Free energy of a spin-1 Heisenberg cluster of six sites

Quantum spins a, b, c, d, e, f of size 1 have H = ΣJ S·S′ = a·b + a·c + a·d + a·e + 3 (b·e + c·d + d·f). With ħ and Boltzmann's constant 1, bound F = −T ln Z at T = 3.

Bounds are rounded outwards (lower ones down, upper ones up), and the gaps between them come from the printed numbers.

There are 3⁶ = 729 states. With X = S(S + 1) = 2, the means mₙ of Hⁿ over them are m₁ = 0, m₂ = ΣJ²XX′/3 = (4×2² + 3×9×2²)/3 = 124/3 and, with two triangles, abe and acd, m₃ = (2/3)ΣΠ(JX) − ΣJ³XX′/6 = (2/3)(2×24) − 340/6 = −74/3. Exact integer traces give the next ones as 12536/3, −69470/9, 5217976/9, −18510814/9.

Adding angular momenta, a·(b + c + d + e) ≥ −5, 3 b·e ≥ −6 and 3 d·(c + f) ≥ −9, so H ≥ −20. Parallel spins give the ceiling 13.

Z/729 is the mean over the spectrum of φ(x) = exp(−(1/3)x), whose derivatives alternate in sign. A Gauss, Radau or Lobatto rule replaces the spectrum by a few weighted nodes with the same first K moments. It fixes none, one or both of those two ends as nodes, and the others are the roots of an orthogonal polynomial. By Hermite's remainder it overestimates Z if it has a node at −20, and otherwise underestimates it.
K = 2: Radau gives (31/331) φ(−20) + (300/331) φ(31/15) ≈ 73.59 + 0.46, so F ≥ −32.690.
   Radau gives (507/631) φ(−124/39) + (124/631) φ(13) ≈ 2.3188 + 0.0026, so F ≤ −22.301.
K = 3: Lobatto gives 0.041284 φ(−20) + 0.8190 φ(−397/328) + 0.13976 φ(13) ≈ 32.440 + 1.226 + 0.002, so F ≥ −30.325.
   Gauss, from the roots of 186x² + 111x − 7688, gives 0.47682 φ(−6.7344) + 0.52318 φ(6.1376) ≈ 4.500 + 0.068, so F ≤ −24.332.
K = 4: Radau, from the roots of 32246x² − 91254x − 1104473, gives 0.016768 φ(−20) + 0.57930 φ(−4.6061) + 0.40393 φ(7.4361) ≈ 13.18 + 2.69 + 0.03, so F ≥ −28.074.
   Radau, from the roots of 25189x² + 158679x − 584422, gives 0.29827 φ(−8.9050) + 0.6221 φ(2.605) + 0.07963 φ(13) ≈ 5.804 + 0.261 + 0.001, so F ≤ −25.183.
K = 5: Lobatto, from the roots of x² + 3.0818x − 27.096, gives 0.008019 φ(−20) + 0.39459 φ(−6.9696) + 0.5329 φ(3.888) + 0.06452 φ(13) ≈ 6.301 + 4.028 + 0.146 + 0.001, so F ≥ −26.823.
   Gauss, from the roots of x³ + 1.712731x² − 100.0747x − 46.12620, gives 0.180133 φ(−10.6792) + 0.5872 φ(−0.4583) + 0.2327 φ(9.425) ≈ 6.3324 + 0.6841 + 0.0101, so F ≤ −25.624.
K = 6: Radau, from the roots of x³ − 2.22646x² − 88.9270x + 88.7967, gives 0.003972 φ(−20) + 0.25960 φ(−8.8943) + 0.5547 φ(0.9850) + 0.1817 φ(10.14) ≈ 3.121 + 5.034 + 0.399 + 0.006, so F ≥ −26.217.
   Radau, from the roots of x³ + 8.95009x² − 54.4826x − 214.044, gives 0.112050 φ(−12.0034) + 0.4818 φ(−2.964) + 0.3591 φ(6.017) + 0.04708 φ(13) ≈ 6.125 + 1.294 + 0.048 + 0.001, so F ≤ −25.806.

Twenty traces took 0.4 s. Gaps are relative to −T ln 729 − F, which is 6.12 at the last row's midpoint, and some odd K are skipped.
K | F ≥ | F ≤ | gap
6 | −26.217 | −25.806 | 6.7%
7 | −25.990 | −25.870 | 2.0%
8 | −25.923 | −25.891 | 0.52%
9 | −25.9036 | −25.8967 | 0.11%
10 | −25.8996 | −25.8980 | 0.026%
12 | −25.898460 | −25.898410 | 0.00082%
14 | −25.8984233 | −25.8984220 | 2.1×10⁻⁵%
For the lower bound at K = 6, the bond-by-bond floor −26 gives −26.720, and the floor −15.59 from a certified diagonalization gives −25.997.

The susceptibility has χT = tr M²e^(−H/T)/Z, with M = ΣSᶻ. The same rules bound that trace, on the spectrum weighted by M², and it is divided by the opposite bound on Z. The mean of M² over all states is ΣX/3 = 4, that of M²H is (2/9)ΣJXX′ = 104/9, and higher powers of H give 1684/9, 1160, 538204/27, 4061272/27. With K = 12:
T | F ≥ | F ≤ | χT ≥ | χT ≤
12 | −80.828 | −80.827 | 3.126 | 3.127
6 | −42.929 | −42.928 | 2.465 | 2.466
3 | −25.899 | −25.898 | 1.707 | 1.708
3/2 | −19.32 | −19.29 | 1.20 | 1.25
3/4 | −17.76 | −16.91 | 0.30 | 4.71